Closed-form bounds for a C₁₄H₁₄ hydrocarbon with one hexagon in the Hubbard model

The molecule is C₁₄H₁₄, with the SMILES C=CC=CC(=C)C=C1C=CC(=C)C=C1. Its 14 carbons, numbered in that order, have one π orbital each, and the 14 bonds are 1–2–3–4–5–6, 7–8–9–10–11–12, 13–14, 5–7, 8–14 and 11–13. The Hamiltonian is H = −t Σ hᵢⱼ + U Σ nᵢ↑nᵢ↓, where hᵢⱼ = Σσ (c†ᵢσ cⱼσ + h.c.) hops along a bond. Here t = 1 and U = 6, so energies are in units of t.

We bracket E₀, the lowest energy of this finite lattice model with 14 π electrons, from the bond graph and its spectrum. Working figures are rounded, while bounds come from interval arithmetic.

Bounds are rounded outwards (lower ones down, upper ones up), and working figures to the nearest. Gaps and percentages come from the printed bounds.

The graph is bipartite, with the seven atoms 1, 3, 5, 8, 10, 12 and 13 on one sublattice and seven on the other, so by Lieb's theorem the ground state has spin 0. Its adjacency matrix A has no zero eigenvalues, and the eigenvalues are ±x, where y = x² solves y⁷ − 14y⁶ + 74y⁵ − 186y⁴ + 230y³ − 129y² + 25y − 1 = 0. So x = 2.2310, 1.9319, 1.5493, 1.2526, 1, 0.5176 and 0.2310. Dropping the repulsion gives E₀ ≥ −2Σx ≥ −17.427.

At half filling the repulsion equals 3Σ(nᵢ − 1)². Give each atom all of its repulsion and half of each hop. Its d neighbours act as one orbital with hopping √d/2, so that star's lowest energy is 1.5 − √(2.25 + d). With three of degree 1, eight of degree 2 and three of degree 3, E₀ ≥ −3×0.3028 − 8×0.5616 − 3×0.7913 = −7.7751.

Langer and Mattis's bound splits H − 21 by spin, into two copies of Tσ + 1.5Σsᵢ(nᵢσ − ½), where Tσ is one spin's hopping and sᵢ = 2nᵢ,−σ − 1 = ±1 is conserved. With s the diagonal matrix of those signs, each is at least −½tr√(A² + 2.25 − 1.5(As + sA)). Changing sign on one sublattice reverses only the last term, so by concavity it can be dropped:
E₀ ≥ 21 − tr√(A² + 2.25) ≈ 21 − 2(2.6884 + 2.4459 + 2.1565 + 1.9542 + 1.8028 + 1.5868 + 1.5177) = −7.3046, and the certified bound is E₀ ≥ −7.305.

For upper bounds, let the two spins fill the negative levels of −A with opposite staggered potentials ±Δ. At Δ = 2.7, with ω = √(x² + Δ²), each eigenvalue ±x contributes −x²/ω to the hopping energy and Δ/ω to the total staggered moment.

x | eigenvalues | ω | x²/ω | Δ/ω
2.2310 | 2 | 3.5025 | 1.4211 | 0.7709
1.9319 | 2 | 3.3200 | 1.1242 | 0.8133
1.5493 | 2 | 3.1129 | 0.7711 | 0.8674
1.2526 | 2 | 2.9764 | 0.5271 | 0.9071
1.0000 | 2 | 2.8792 | 0.3473 | 0.9378
0.5176 | 2 | 2.7492 | 0.0975 | 0.9821
0.2310 | 2 | 2.7099 | 0.0197 | 0.9963

The hopping energy is −8.6160, and the moment per atom is m = 0.89641. Each atom's double occupancy is (1 − mᵢ²)/4, and uneven moments only lower the total, so this spin-density wave's repulsion is at most 21(1 − m²) ≈ 4.1254, and E₀ ≤ −4.490. A self-consistent unrestricted determinant reaches −4.513, with |n↑ − n↓| = 0.95 (6, 12), 0.94 (1), 0.90 (7), 0.89 (2, 3, 4, 9, 10, 13, 14) and 0.84 (5, 8, 11) on the atoms in brackets.

A product of singlets puts the six-electron ground state on the hexagon {8, 9, 10, 11, 13, 14} (at most −2.6485) and the two-electron one on 1–2, 3–4 and 5–7 (3 − √13 = −0.6056 each), and leaves one electron on each of atoms 6 and 12. The other five bonds average to zero, so E₀ ≤ −4.465.

With the unrestricted determinant, −7.305 ≤ E₀ ≤ −4.513, a gap of 62% of that state's binding energy from separate atoms. The ground state is also a trial state at any other U′, with energy E₀ + (U′ − 6)D, where D = Σ⟨nᵢ↑nᵢ↓⟩. Langer and Mattis's bound is −12.295 at U′ = 2 and −2.712 at U′ = 20, so (−2.712 + 4.513)/14 ≤ D ≤ (−4.513 + 12.295)/4. The mean double occupancy D/14 therefore lies between 0.009 and 0.139.